Bound states of a tree with nine attractive vertices and three leads

The wires are AB, AD, BC, BE, EF, EH, FG, HI, HJ, IK, KL, LM, MN of length 1. Half-infinite leads start at G, L and M. A continuous ψ has the energy ∫ψ′² + Σαψ(vertex)², with α = −3/2 at A, D, I and L; α = −1 at C, F, G and J; α = −1/2 at K; α = 0 at B, E, H, M and N. Count the levels λ = −κ² below the continuum, and bound them.

Bounds on λ and κ are rounded outwards (lower ones down, upper ones up), and for the supersolution κ coth κℓ is rounded down and κ/sinh κℓ up. Percentages and factors come from the printed bounds, and are rounded up.

For given vertex values, named after the vertices, the least energy is approached with ψ linear on the wires and nearly constant on the leads:

A²/2 + 3B² − D²/2 + 3E² + F² + 3H² + I²/2 + 3K²/2 + L²/2 + 2M² + N² − 2AB − 2AD − 2BC − 2BE − 2EF − 2EH − 2FG − 2HI − 2HJ − 2IK − 2KL − 2LM − 2MN
= −(1/2)(D + 2A)² + (5/2)(A − 2B/5)² + (N − M)² + (M − L)² − (1/2)(L + 2K)² + (7/2)(K − 2I/7)² + (3/14)(I − 14H/3)² + (13/5)(B − 5C/13 − 5E/13)² − (5/13)(C + E)² + 3(E − F/3 − H/3)² + (2/3)(F − 3G/2 − H/2)² − (3/2)(G + H/3)² − 2(H + J/2)² + (1/2)J².

With five negative squares, there are exactly five negative levels.

Cutting every wire at its midpoint lowers all levels, and forcing ψ = 0 at a vertex's neighbours raises the lowest. Either way, each attractive vertex is left at the centre of a star, whose κ solves one equation.

vertex | cut star | pinned star
A, I | κ[2 tanh(κ/2)] = 3/2, κ ≤ 1.307 | unbound: Σ1/ℓ = 2 ≥ 3/2
C, J | κ[tanh(κ/2)] = 1, κ ≤ 1.544 | unbound: Σ1/ℓ = 1 ≥ 1
D | κ[tanh(κ/2)] = 3/2, κ ≤ 1.981 | κ[coth(κ)] = 3/2, κ ≥ 1.28
F | κ[2 tanh(κ/2)] = 1, κ ≤ 1.044 | unbound: Σ1/ℓ = 2 ≥ 1
G | κ[1 + tanh(κ/2)] = 1, κ ≤ 0.739 | unbound: Σ1/ℓ = 1 ≥ 1
K | κ[2 tanh(κ/2)] = 1/2, κ ≤ 0.723 | unbound: Σ1/ℓ = 2 ≥ 1/2
L | κ[1 + 2 tanh(κ/2)] = 3/2, κ ≤ 0.838 | unbound: Σ1/ℓ = 2 ≥ 3/2

So −3.93 ≤ λ₁ ≤ −1.63.

For given vertex values, the least energy plus κ²∫ψ² is a quadratic form. Its matrix Q has the diagonal α + κ×(leads) + Σκ coth κℓ and the off-diagonals −κ/sinh κℓ. At κ = 1.61, (κ coth κℓ, κ/sinh κℓ) is (1.744, 0.671) for ℓ = 1. Rounded down and applied to (18, 3, 3, 50, 1, 1, 1, 1, 1, 1, 1, 1, 1, 1), Q gives

A: 1.988×18 − 0.671×(3 + 50) = 0.221
B: 5.232×3 − 0.671×(18 + 3 + 1) = 0.934
C: 0.744×3 − 0.671×3 = 0.219
D: 0.244×50 − 0.671×18 = 0.122
E: 5.232×1 − 0.671×(3 + 1 + 1) = 1.877
F: 2.488×1 − 0.671×(1 + 1) = 1.146
G: 2.354×1 − 0.671×1 = 1.683
H: 5.232×1 − 0.671×(1 + 1 + 1) = 3.219
I: 1.988×1 − 0.671×(1 + 1) = 0.646
J: 0.744×1 − 0.671×1 = 0.073
K: 2.988×1 − 0.671×(1 + 1) = 1.646
L: 3.598×1 − 0.671×(1 + 1) = 2.256
M: 5.098×1 − 0.671×(1 + 1) = 3.756
N: 1.744×1 − 0.671×1 = 1.073

Such a positive vector with no negative row (a supersolution) makes Q positive semidefinite, so λ₁ ≥ −2.5921. In general Q has one negative pivot for each level below −κ². Take the pivots from A to N.

At κ = 1.606 they are 1.98, 4.99, 0.650, 0.0013, 4.20, 2.37, 2.16, 5.11, 1.89, 0.648, 2.74, 3.42, 4.96, 1.65, and at 1.605 the negative one is E's −13, so −2.5793 ≤ λ₁ ≤ −2.5760.
At κ = 0.972 they are 1.09, 3.22, 0.068, −1.50, 3.30, 1.37, 0.731, 3.60, 0.889, 0.045, 0.405, 0.247, 0.580, 0.027, and at 0.971 the negative ones are D's −1.5 and M's −3.8, so −0.9448 ≤ λ₂ ≤ −0.9428.
At κ = 0.867 they are 0.978, 2.92, −0.030, 0.706, 0.469, −0.193, 5.17, 5.14, 0.825, 0.059, 0.574, 0.481, 1.72, 0.782, and at 0.866 the negative ones are C's −0.031, F's −1.0 and L's −0.87, so −0.7517 ≤ λ₃ ≤ −0.7499.
At κ = 0.672 they are 0.792, 2.35, −0.221, −1.11, 3.75, 1.06, 0.0069, −2.64, 1.12, 0.377, 0.827, 0.422, 0.922, 0.211, and at 0.671 the negative ones are C's −0.22, D's −1.1, H's −6.3 and N's −0.19, so −0.4516 ≤ λ₄ ≤ −0.4502.
At κ = 0.63 they are 0.758, 2.23, −0.265, −1.24, 3.62, 1.02, −0.105, 3.56, 0.511, −0.236, 0.904, 0.418, 0.786, 0.012, and at 0.629 the negative ones are C's −0.27, D's −1.2, G's −0.11, J's −0.24 and N's −0.043, so −0.3969 ≤ λ₅ ≤ −0.3956.

Against those upper bounds, κ² of the deepest cut stars overstates the binding energies by at most 53%, a factor of 2.6, a factor of 3.2, a factor of 3.8 and a factor of 4.4, and the supersolution, with κ set just above the numerical ground state's, overstates the first by at most 0.63%.

With R the inverse of the zero-energy form's matrix, changing one α by −1/Rᵥᵥ makes that form singular, and a level passes through zero.

vertex | α | Rᵥᵥ | the count becomes
A | −3/2 | 2/5 | 6 for α < −4
B | 0 | 0 | 5 for every α
C | −1 | −34/15 | 4 for α ≥ −19/34 ≈ −0.559
D | −3/2 | −2/5 | 4 for α ≥ 1
E | 0 | 1/3 | 6 for α < −3
F | −1 | 0 | 5 for every α
G | −1 | −2/3 | 4 for α ≥ 1/2
H | 0 | 0 | 5 for every α
I | −3/2 | 14/3 | 6 for α < −12/7 ≈ −1.71
J | −1 | 2 | 6 for α < −3/2
K | −1/2 | 2/3 | 6 for α < −2
L | −3/2 | 2/3 | 6 for α < −3
M | 0 | 5/3 | 6 for α < −3/5
N | 0 | 8/3 | 6 for α < −3/8 ≈ −0.375